How much frustration a ferromagnet on the square-octagon lattice with the short diagonals of its octagons survives, J = (−1, J₂, −1)

Spins 1/2 sit on the infinite square-octagon lattice with the short diagonals of its octagons. Its 2D cell has four sites (A1 to A4), and A4(1,0) is A4 shifted by (1,0) cells. Each cell's 14 bonds form three symmetry classes:
class 1, J₁ = −1: A1–A2, A1–A4(1,0), A2–A3, A3–A4(1,0) (making squares)
class 2, J₂ > 0: A1–A3(0,−1), A2–A4 (making dimers)
class 3, J₃ = −1: A1–A2(1,0), A1–A2(0,−1), A1–A4, A1–A4(1,−1), A2–A3(−1,0), A2–A3(0,−1), A3–A4, A3–A4(1,1) (short diagonals, making separate nets)
H = Σ J Sᵢ·Sⱼ counts each bond once, with ħ = 1. Bound J₂*, the largest J₂ at which the fully polarized state is a ground state.

Bounds are rounded outwards (lower ones down, upper ones up), and a tiny safety margin can shift even round values. Gaps and percentages come from the printed bounds.

Let p₁, p₂, p₃ average the singlet projector Π = 1/4 − S·S by class. A cell's energy exceeds the polarized state's by 4p₁ − 2J₂p₂ + 8p₃. Three spins obey aΠ₁₂ + bΠ₂₃ ≥ Π₁₃/(1/a + 1/b) for a, b > 0, like conductances in series. The path A1–A4(1,0)–A3(0,−1) spans a class-2 bond. Sharing each ferromagnetic coupling among that path's symmetry copies gives 2 to its one class-1 bond and 4 to its one class-3 bond. So J₂* ≥ 1/(1/2 + 1/4) = 4/3.

To test a magnon, tilt the spins by small angles proportional to u = −1, 1, −1, −1 on A1, A2, A3, A4, changing sign with each step along the first or second axis. A bond's Π is then proportional to (Δu)², and by class Σ(Δu)² is 4 × 2² = 16, 2 × 2² = 8 and 0. So J₂* ≤ 16/8 = 2.

Each of these optimized states lies below the polarized one for J₂ over its entry, by interval arithmetic.
state | J₂* ≤
two magnons over 3000 nearby relative positions, with Bloch phases (0°, 0°) per cell | 1.976
three magnons over 9000 nearby relative positions, with Bloch phases (180°, 180°) per cell | 1.948
four magnons over 12000 nearby relative positions, with Bloch phases (0°, 0°) per cell | 1.974
eight unentangled spins, repeated by (1,1) (1,−1), with p₂ = 0.50 | 2.001
one 16-site cluster, repeated by (2,−2) (1,1), with p₂ = 0.99 | 1.449
one 16-site cluster joined by four 4-site gates, repeated by (2,−2) (1,1), with p₂ = 0.98 | 1.422

Spread the coefficients of 4p₁ − 2J₂p₂ + 8p₃ over a cluster to make an operator W, perhaps with added terms whose weights cancel over equivalent places. If W ≥ 0, then summing its symmetry copies shows that no state lies below the polarized one, so J₂* ≥ J₂. Here are six of 50 clusters tried with tuned weights, each the best trade-off of bound and simplicity in its size range, except V, picked as a weaker contrast:
I, A1 with three of its seven neighbours: A1, A3(0,−1), A2, A4(1,0)
II, a class-3 square with four of its 16 neighbours: A1, A4, A3(−1,−1), A2(0,−1), A2, A1(−1,0), A3(0,−1), A4(0,−1)
III, a triangle with seven of its eleven neighbours and one further site: A1, A2, A4, A3, A4(1,0), A3(0,−1), A1(0,1), A1(−1,0), A3(−1,−1), A2(0,−1), A4(0,−1)
IV, a class-1 bond with eight of its ten neighbours and two further sites: A1, A2, A4, A3(0,−1), A3, A4(1,0), A1(0,1), A2(1,0), A1(−1,0), A2(0,−1), A4(0,−1), A3(−1,−1)
V, a class-2 bond with its eight neighbours and two further sites: A1, A3(0,−1), A2, A2(0,−1), A4(1,0), A4(1,−1), A3, A1(0,−1), A4, A2(1,0), A4(0,−1), A2(1,−1)
VI, a class-1 bond with its ten neighbours and two further sites: A1, A2, A4, A3(0,−1), A3, A4(1,0), A1(0,1), A2(1,0), A1(−1,0), A2(0,−1), A3(−1,0), A4(1,−1), A4(0,−1), A3(−1,−1)
The table has the best J₂ at which a search by Newton's method certified each, to 0.001, with the number of free weights in brackets.
cluster | sites | equal weights | tuned weights | added pair terms | added four-site terms | gap relative to 1.422 | seconds
I | 4 | 1.333 | none free | none free | none free | 6.3% | 0.1
II | 8 | 1.333 | none free | none free | none free | 6.3% | 0.3
III | 11 | 1.337 | 1.366 (21) | 1.367 (39) | not run | 3.9% | 33
IV | 12 | 1.354 | 1.368 (12) | 1.368 (20) | not run | 3.8% | 27
V | 12 | 1.279 | 1.333 (4) | 1.369 (7) | not run | 3.7% | 3
VI | 14 | 1.293 | 1.371 (14) | 1.374 (32) | not run | 3.4% | 56

At J₂ = 1.36, number the sites of IV from 1 to 12 and share out these weights evenly:
Π, class 1, total 4: 1.07 over 1–2; 1.83 over 1–6, 2–5; 0.22 over 3–9, 4–10; 0.8 over 5–6; 0.08 over 11–12
Π, class 2, total −2.72: −1.61 over 1–4, 2–3; −0.93 over 5–7, 6–8; −0.18 over 9–12, 10–11
Π, class 3, total 8: 2.18 over 1–3, 2–4; 1.48 over 1–8, 2–7; 0.14 over 1–10, 2–9; 2.11 over 3–5, 4–6; 0.45 over 3–12, 4–11; 1.49 over 5–8, 6–7; 0.15 over 9–11, 10–12
Interval Cholesky factorization proves W ≥ 0.011 outside the polarized multiplet, where it vanishes, so J₂* ≥ 1.36. The table's 1.368 comes from a separate certificate at that J₂, with the weights tuned to seven decimals.

The best lower bound is the table's entry for VI with added pair terms, whose certificate isn't printed. So 1.374 ≤ J₂* ≤ 1.422. Cluster VI closes 46% of the distance from 4/3 to 1.422. The softest single magnon found would put the threshold at 2.000, which the state of one 16-site cluster joined by four 4-site gates proves too high by at least 0.578.